Anticommutation bounds for the Γ model on a 16-site fragment of the honeycomb lattice

With Pauli matrices X, Y, Z on 16 sites, H is the sum of
−YᵢZⱼ − ZᵢYⱼ on i–j = 1–2, 5–7, 6–9, 8–11, 10–12, 14–15
−XᵢZⱼ − ZᵢXⱼ on i–j = 2–5, 4–6, 7–8, 9–10, 11–13, 12–15
−XᵢYⱼ − YᵢXⱼ on i–j = 2–3, 4–5, 7–10, 12–13, 15–16
Bound its lowest eigenvalue E₀.

Bounds, including those on the stars' eigenvalues, are rounded outwards (lower ones down, upper ones up). Percentages come from the printed bounds.

The 34 terms alone give E₀ ≥ −34×1 = −34. If strings P anticommute in pairs, (Σ cP)² = Σ c². Split H into such groups, and add up their minima:
  −Y₁Z₂ − X₂Z₅ − Y₂X₃ ≥ −√3
  −Z₁Y₂ − X₂Y₃ ≥ −√2
  −Y₅Z₇ − X₇Z₈ − Y₇X₁₀ ≥ −√3
  −Z₅Y₇ − Z₂X₅ − X₄Y₅ ≥ −√3
  −Y₆Z₉ − X₄Z₆ ≥ −√2
  −Z₆Y₉ − X₉Z₁₀ ≥ −√2
  −Y₈Z₁₁ − Z₇X₈ ≥ −√2
  −Z₈Y₁₁ − Z₁₁X₁₃ ≥ −√2
  −Y₁₀Z₁₂ − X₁₂Y₁₃ ≥ −√2
  −Z₁₀Y₁₂ − Z₉X₁₀ − X₇Y₁₀ ≥ −√3
  −Y₁₄Z₁₅ − Z₁₂X₁₅ − Y₁₅X₁₆ ≥ −√3
  −Z₁₄Y₁₅ − X₁₂Z₁₅ − X₁₅Y₁₆ ≥ −√3
  −Z₄X₆ − Y₄X₅ ≥ −√2
  −X₁₁Z₁₃ − Y₁₂X₁₃ ≥ −√2
So E₀ ≥ −6×√3 − 8×√2 ≥ −21.707.

Halving some terms between two groups does better:
  −Y₁Z₂ − X₂Z₅ − Y₂X₃ ≥ −√3
  −Z₁Y₂ − Z₂X₅ − X₂Y₃ ≥ −√3
  −Y₅Z₇ − X₇Z₈ − Y₇X₁₀ ≥ −√3
  −Z₅Y₇ − Z₇X₈ − X₇Y₁₀ ≥ −√3
  −Y₆Z₉ − X₉Z₁₀ ≥ −√2
  −Z₆Y₉ − Z₉X₁₀ ≥ −√2
  −Y₈Z₁₁ − X₁₁Z₁₃ ≥ −√2
  −Z₈Y₁₁ − Z₁₁X₁₃ ≥ −√2
  −Y₁₀Z₁₂ − 0.5X₁₂Z₁₅ − Y₁₂X₁₃ ≥ −1.5
  −Z₁₀Y₁₂ − 0.5Z₁₂X₁₅ − X₁₂Y₁₃ ≥ −1.5
  −Y₁₄Z₁₅ − 0.5Z₁₂X₁₅ − Y₁₅X₁₆ ≥ −1.5
  −Z₁₄Y₁₅ − 0.5X₁₂Z₁₅ − X₁₅Y₁₆ ≥ −1.5
  −X₄Z₆ − Y₄X₅ ≥ −√2
  −Z₄X₆ − X₄Y₅ ≥ −√2
So E₀ ≥ −4×√3 − 6×√2 − 4×1.5 ≥ −21.414.

Or split H into stars, each with half of each of one site's bonds. Their lowest eigenvalues are at least −1 for {1,3,14,16}, −1.708 for {2,5,7,10,12,15} and −1.367 for {4,6,8,9,11,13}, so E₀ ≥ −22.45.

From above, take a stabilizer state with Y₆Z₉ = Z₆Y₉ = Y₁₀Z₁₂ = Z₁₀Y₁₂ = X₇Z₈ = Z₇X₈ = X₁₁Z₁₃ = Z₁₁X₁₃ = X₂Y₃ = Y₂X₃ = X₄Y₅ = Y₄X₅ = X₁₅Y₁₆ = Y₁₅X₁₆ = +1. The other 20 terms average 0, as each anticommutes with one of these (Y₁Z₂ with X₂Y₃, Z₁Y₂ with X₂Y₃, Y₅Z₇ with X₇Z₈, Z₅Y₇ with X₇Z₈, Y₈Z₁₁ with X₇Z₈, Z₈Y₁₁ with Z₇X₈, Y₁₄Z₁₅ with X₁₅Y₁₆, Z₁₄Y₁₅ with X₁₅Y₁₆, …). So E₀ ≤ −14×1 = −14.

A Lanczos vector on 65,536 states certifies E₀ ≤ −18.77376. Relative to that upper bound, the groups are 14% off, the stars 20% and the stabilizer state 25%. A moment bound minimizes ⟨H⟩ requiring only ⟨O†O⟩ ≥ 0, for O in the span of 1 and:
  the 48 single Paulis (552 moments after symmetry, 0.1 s): no gain over −34
  the 34 terms, knowing only which anticommute (Lovász): E₀ ≥ −21.263, 13% off
  the terms, with their true products (270 moments): E₀ ≥ −21.263, 13% off

Uncertified means of each type of term:
term | Lovász | last relaxation | a ground state
YZ | 0.637 | 0.637 | 0.568
ZY | 0.637 | 0.637 | 0.612
XZ | 0.595 | 0.595 | 0.487
ZX | 0.595 | 0.595 | 0.487
XY | 0.647 | 0.647 | 0.559
YX | 0.647 | 0.647 | 0.610